Rydberg blockade on a king's graph with vacancies (15 atoms), at detuning Δ = 1

15 atoms sit on a square grid of spacing 1 (dots are empty):
  1  2  3  .  .
  .  4  5  6  7
  8  9 10  .  .
 11 12 13 14 15
A radius of 1.6 blockades 31 pairs. No such pair may be doubly excited. In units of half the Rabi frequency, H = −Σ σˣᵢ − Δk on the allowed configurations, where k counts excited atoms and Δ = 1. Bound the lowest energy E₀.

Bounds, including those on Hψ/ψ, ⟨k⟩ and the cliques' levels, are rounded outwards (lower ones down, upper ones up). Widths come from the printed bounds.

Keeping the blockade only inside the cliques {1}, {2,3,4,5}, {6,7}, {8,9,11,12}, {10,13,14}, {15} enlarges the space, which can only lower the energy. Each clique is then a superatom whose drive grows as √size, with lowest level −(1 + √(1 + 4×4))/2 > −2.562, −(1 + √(1 + 4×3))/2 > −2.303, −(1 + √(1 + 4×2))/2 = −2 and −(1 + √(1 + 4×1))/2 > −1.619, so E₀ ≥ −2×2.562 − 2.303 − 2 − 2×1.619 = −12.665.

Off-diagonal elements are ≤ 0, so E₀ ≥ min Hψ/ψ for any ψ > 0 (Barta). The N(k) configurations with k excitations leave at most F(k) atoms free to be excited. Take ψ = 0.8ᵏ. Then Hψ/ψ (last column) is lowest for an excited set that leaves the most free:
k | N | such a set | its free atoms | F | −k/0.8 − k − 0.8F ≥
0 | 1 | {} | {1…15} | 15 | −12
1 | 15 | {7} | {1…5,8…15} | 13 | −12.65
2 | 74 | {7,15} | {1…5,8…13} | 11 | −13.3
3 | 156 | {1,3,7} | {8…15} | 8 | −13.15
4 | 143 | {1,3,7,15} | {8…13} | 6 | −13.8
5 | 49 | {1,3,7,8,15} | {10,13} | 2 | −12.85
6 | 6 | {1,3,7,8,10,15} | {} | 0 | −13.5
So this ψ gives E₀ ≥ −13.80. From above, ψ = 0.95ᵏ weights the rows by N×0.9025ᵏ ≈ 1, 13.5, 60.3, 115, 94.9, 29.3, 3.24. The unrounded weights give ⟨k⟩ ≥ 3.230, so E₀ ≤ −(1 + 2/0.95)⟨k⟩ ≤ −10.03.

Now let ψ be any function of k. Barta gives E₀ ≥ −13.32 if every ratio r(k) = ψ(k+1)/ψ(k) has F(k)r(k) ≤ 13.32 − k − k/r(k−1). Rounding each down:
  r(0) = 13.32/15 → 0.888
  r(1) = (13.32 − 1 − 1/0.888)/13 → 0.861
  r(2) = (13.32 − 2 − 2/0.861)/11 → 0.817
  r(3) = (13.32 − 3 − 3/0.817)/8 → 0.831
  r(4) = (13.32 − 4 − 4/0.831)/6 → 0.751
  r(5) = (13.32 − 5 − 5/0.751)/2 → 0.831
and finally 13.32 − 6 − 6/0.831 ≈ 0.10 ≥ 0. This is a tridiagonal eigenproblem with squared off-diagonals (k+1)F(k) = 15, 26, 33, 32, 30, 12. Rayleigh's upper bound replaces F(k) by its mean (k+1)N(k+1)/N(k), giving 15, 2²×74/15 ≈ 19.7, 3²×156/74 ≈ 19.0, 4²×143/156 ≈ 14.7, 5²×49/143 ≈ 8.57, 6²×6/49 ≈ 4.41.

Or each excited atom brings its own factor:
atoms | neighbours | factor | true occupation ≈
7 | 7: {6} | 1.23 | 0.68
15 | 15: {14} | 1.23 | 0.67
1 | 1: {2,4} | 1.23 | 0.65
11 | 11: {8,9,12} | 0.87 | 0.31
14 | 14: {10,13,15} | 0.59 | 0.03
2 | 2: {1,3,4,5} | 0.45 | 0.02
3 | 3: {2,4,5,6} | 0.88 | 0.42
6 | 6: {3,5,7,10} | 0.64 | 0.02
8 | 8: {4,9,11,12} | 0.87 | 0.29
13 | 13: {9,10,12,14} | 0.88 | 0.41
12 | 12: {8,9,10,11,13} | 0.42 | 0.02
5 | 5: {2,3,4,6,9,10} | 0.86 | 0.16
4 | 4: {1,2,3,5,8,9,10} | 0.45 | 0.01
9 | 9: {4,5,8,10,11,12,13} | 0.42 | 0.01
10 | 10: {4,5,6,9,12,13,14} | 0.86 | 0.15
Of the 444 configurations, none is worse than the first of these three:
  {1,3,7} excited, {8…15} free: −3 − 2/1.23 − 1/0.88 − 2×0.87 − 2×0.42 − 0.86 − 0.88 − 0.59 − 1.23 ≥ −11.903
  {1,3,7,15} excited, {8…13} free: −4 − 3/1.23 − 1/0.88 − 2×0.87 − 2×0.42 − 0.86 − 0.88 ≥ −11.896
  {1,5,7,11,13,15} excited, none free: −6 − 3/1.23 − 1/0.86 − 1/0.87 − 1/0.88 ≥ −11.888
So E₀ ≥ −11.903, against −13.80 with one factor.

Barta's and Rayleigh's bounds, each optimized separately, with parameters counted after symmetry and widths relative to the 4.9126 that driving provably gains below −6:
  ψ(k), from the two tridiagonal eigenvalues (6 parameters): [−13.3135, −10.1109], 65%
  a factor per excited atom (15 parameters): [−11.8818, −10.8847], 20%
  × a function of k (20 parameters): [−11.6016, −10.8896], 14%
  × a factor per free atom (31 parameters, 0.2 s): [−11.0520, −10.9101], 2.9%
  × pair factors at distance 2 in the blockade graph (62 parameters, 0.4 s): [−11.0046, −10.9110], 1.9%
  eigenvector (all 444 configurations): [−10.9127, −10.9126]

Eigenvectors also give E₀ ≥ −9.9902 at Δ = 0.75 and −11.9188 at 1.25. By concavity in Δ, the ground state's ⟨k⟩ lies between 4(10.9126 − 9.9902) = 3.6896 and 4(11.9188 − 10.9126) = 4.0248.